Four estimates tested against bounds for Rydberg atoms with blockade on a graph of five sites and five bonds

The bonds ⟨ij⟩ are 1–2, 1–3, 2–4, 3–4, 4–5. Each atom is 0 or 1 (excited, at energy δ), and bonded atoms are never both excited. Each allowed flip has amplitude −g. On which side of the lowest eigenvalue E₀ do the usual estimates from three moments of a state φ fall?
  (a) g = 1; δ = 4; φ is built from a configuration of lowest energy
  (b) g = 2 on site 1, 1 on site 4 and 3 elsewhere; δ = −4 on site 4 and −3 elsewhere; φ is built from a configuration of lowest energy

Bounds are rounded outwards (lower ones down, upper ones up), while estimates and Ritz values are rounded to the nearest. Percentages come from the rounded numbers as printed.

(a) No off-diagonal element is positive, so by Perron–Frobenius some ground state is nonnegative and has every symmetry. Up to the site permutation (2 3), the amplitudes (with their weights) are ψ₁ on 00000 (1), ψ₂ on 10000 (1), ψ₃ on 01000 (2), ψ₄ on 00010 (1), ψ₅ on 00001 (1), ψ₆ on 10010 (1), ψ₇ on 10001 (1), ψ₈ on 01100 (1), ψ₉ on 01001 (2), ψ₁₀ on 01101 (1). The weight w counts the configurations that share an amplitude. H is symmetric for the squared norm Σ wψ², and ⟨H⟩ = Σ wψ(Hψ)/Σ wψ². On the amplitudes, H acts as
  (Hψ)₁ = −ψ₂ − 2ψ₃ − ψ₄ − ψ₅
  (Hψ)₂ = −ψ₁ + 4ψ₂ − ψ₆ − ψ₇
  (Hψ)₃ = −ψ₁ + 4ψ₃ − ψ₈ − ψ₉
  (Hψ)₄ = −ψ₁ + 4ψ₄ − ψ₆
  (Hψ)₅ = −ψ₁ + 4ψ₅ − ψ₇ − 2ψ₉
  (Hψ)₆ = −ψ₂ − ψ₄ + 8ψ₆
  (Hψ)₇ = −ψ₂ − ψ₅ + 8ψ₇
  (Hψ)₈ = −2ψ₃ + 8ψ₈ − ψ₁₀
  (Hψ)₉ = −ψ₃ − ψ₅ + 8ψ₉ − ψ₁₀
  (Hψ)₁₀ = −ψ₈ − 2ψ₉ + 12ψ₁₀

φ = (1, 0, 0, 0, 0, 0, 0, 0, 0, 0) has Hφ = (0, −1, −1, −1, −1, 0, 0, 0, 0, 0) and H²φ = (5, −4, −4, −4, −4, 2, 2, 2, 2, 0). Its means of H, H² and H³ are 0, 5, 20, so its energy is η = 0, with variance σ² = 5 and third central moment κ = 20. In the span of φ and Hφ, the Ritz values are η + y ± √(y² + σ²) with y = κ/(2σ²), here 2 ± √(4 + 5) ≈ −1.000, 5.000, and φ's squared overlap with the lower state is p = [1 + y/√(y² + σ²)]/2 ≈ 0.833.

For any positive ψ, the lowest level is a weighted average of the entry-by-entry ratios Hψ/ψ, as the overlap of ψ with that nonnegative ground state shows. So the least ratio is a lower bound (Barta), while ⟨H⟩ is an upper bound. ψ = (55, 12, 12, 12, 13, 3, 3, 3, 3, 1) gives Hψ = (−61, −13, −13, −10, −12, 0, −1, −1, −2, 3), with ratios of about −1.11, −1.08, −1.08, −0.83, −0.92, 0, −0.33, −0.33, −0.67, 3. The least gives E₀ ≥ −61/55 ≥ −1.1091, and ⟨H⟩ = (−3355 − 156 − 312 − 120 − 156 − 3 − 3 − 12 + 3)/(3025 + 144 + 288 + 144 + 169 + 9 + 9 + 9 + 18 + 1) = −2057/1908 ≤ −1.0780.

Hence −1.1091 ≤ E₀ ≤ −1.0780, a gap of 2.9% of the trial energy's depth below the best unsymmetrized configuration (at 0). Numerically (uncertified) E₀ ≈ −1.0802, so the lower bound has 93% of the slack.

Set against that enclosure, the estimates from φ (with the Ritz values and p unrounded) are
  Weinstein, η − σ: −2.236, below E₀
  Temple, η − σ²/(β − η) with the upper Ritz value for β: −1.000, above E₀
  Davidson, which multiplies the lower Ritz value's gain on η by 2 − p: −1.167, below E₀
  connected moments, η − σ⁴/κ: −1.250, below E₀
Temple's formula has returned the lower Ritz value, an upper bound: it needs a β that is at most the second level.

(b) Now
  (Hψ)₁ = −2ψ₂ − 6ψ₃ − ψ₄ − 3ψ₅
  (Hψ)₂ = −2ψ₁ − 3ψ₂ − ψ₆ − 3ψ₇
  (Hψ)₃ = −3ψ₁ − 3ψ₃ − 3ψ₈ − 3ψ₉
  (Hψ)₄ = −ψ₁ − 4ψ₄ − 2ψ₆
  (Hψ)₅ = −3ψ₁ − 3ψ₅ − 2ψ₇ − 6ψ₉
  (Hψ)₆ = −ψ₂ − 2ψ₄ − 7ψ₆
  (Hψ)₇ = −3ψ₂ − 2ψ₅ − 6ψ₇
  (Hψ)₈ = −6ψ₃ − 6ψ₈ − 3ψ₁₀
  (Hψ)₉ = −3ψ₃ − 3ψ₅ − 6ψ₉ − 3ψ₁₀
  (Hψ)₁₀ = −3ψ₈ − 6ψ₉ − 9ψ₁₀

φ = (0, 0, 0, 0, 0, 0, 0, 0, 0, 1) has Hφ = (0, 0, 0, 0, 0, 0, 0, −3, −3, −9) and H²φ = (0, 0, 18, 0, 18, 0, 0, 45, 45, 108). Its means of H, H² and H³ are −9, 108, −1377, so η = −9, with σ² = 27 and κ = 81. The Ritz values are −15/2 ± √(9/4 + 27) ≈ −12.908, −2.092, and p ≈ 0.639.

ψ = (12, 4, 17, 2, 18, 2, 6, 27, 27, 43) gives Hψ = (−166, −56, −249, −24, −264, −22, −84, −393, −396, −630), with ratios of about −13.83, −14, −14.65, −12, −14.67, −11, −14, −14.56, −14.67, −14.65. The least gives E₀ ≥ −44/3 ≥ −14.6667, and ⟨H⟩ = (−1992 − 224 − 8466 − 48 − 4752 − 44 − 504 − 10611 − 21384 − 27090)/(144 + 16 + 578 + 4 + 324 + 4 + 36 + 729 + 1458 + 1849) ≤ −14.6081.

Hence −14.6667 ≤ E₀ ≤ −14.6081, a gap of 1.0% of the trial energy's depth below the best unsymmetrized configuration (at −9). Numerically E₀ ≈ −14.6134, so the lower bound has 91% of the slack.

Set against that enclosure, the estimates from φ (with the Ritz values and p unrounded) are
  Weinstein: −14.196, above E₀
  Temple: −12.908, above E₀
  Davidson: −14.321, above E₀
  connected moments: −18.000, below E₀
Weinstein's interval η ± σ always holds some level, but here not the lowest.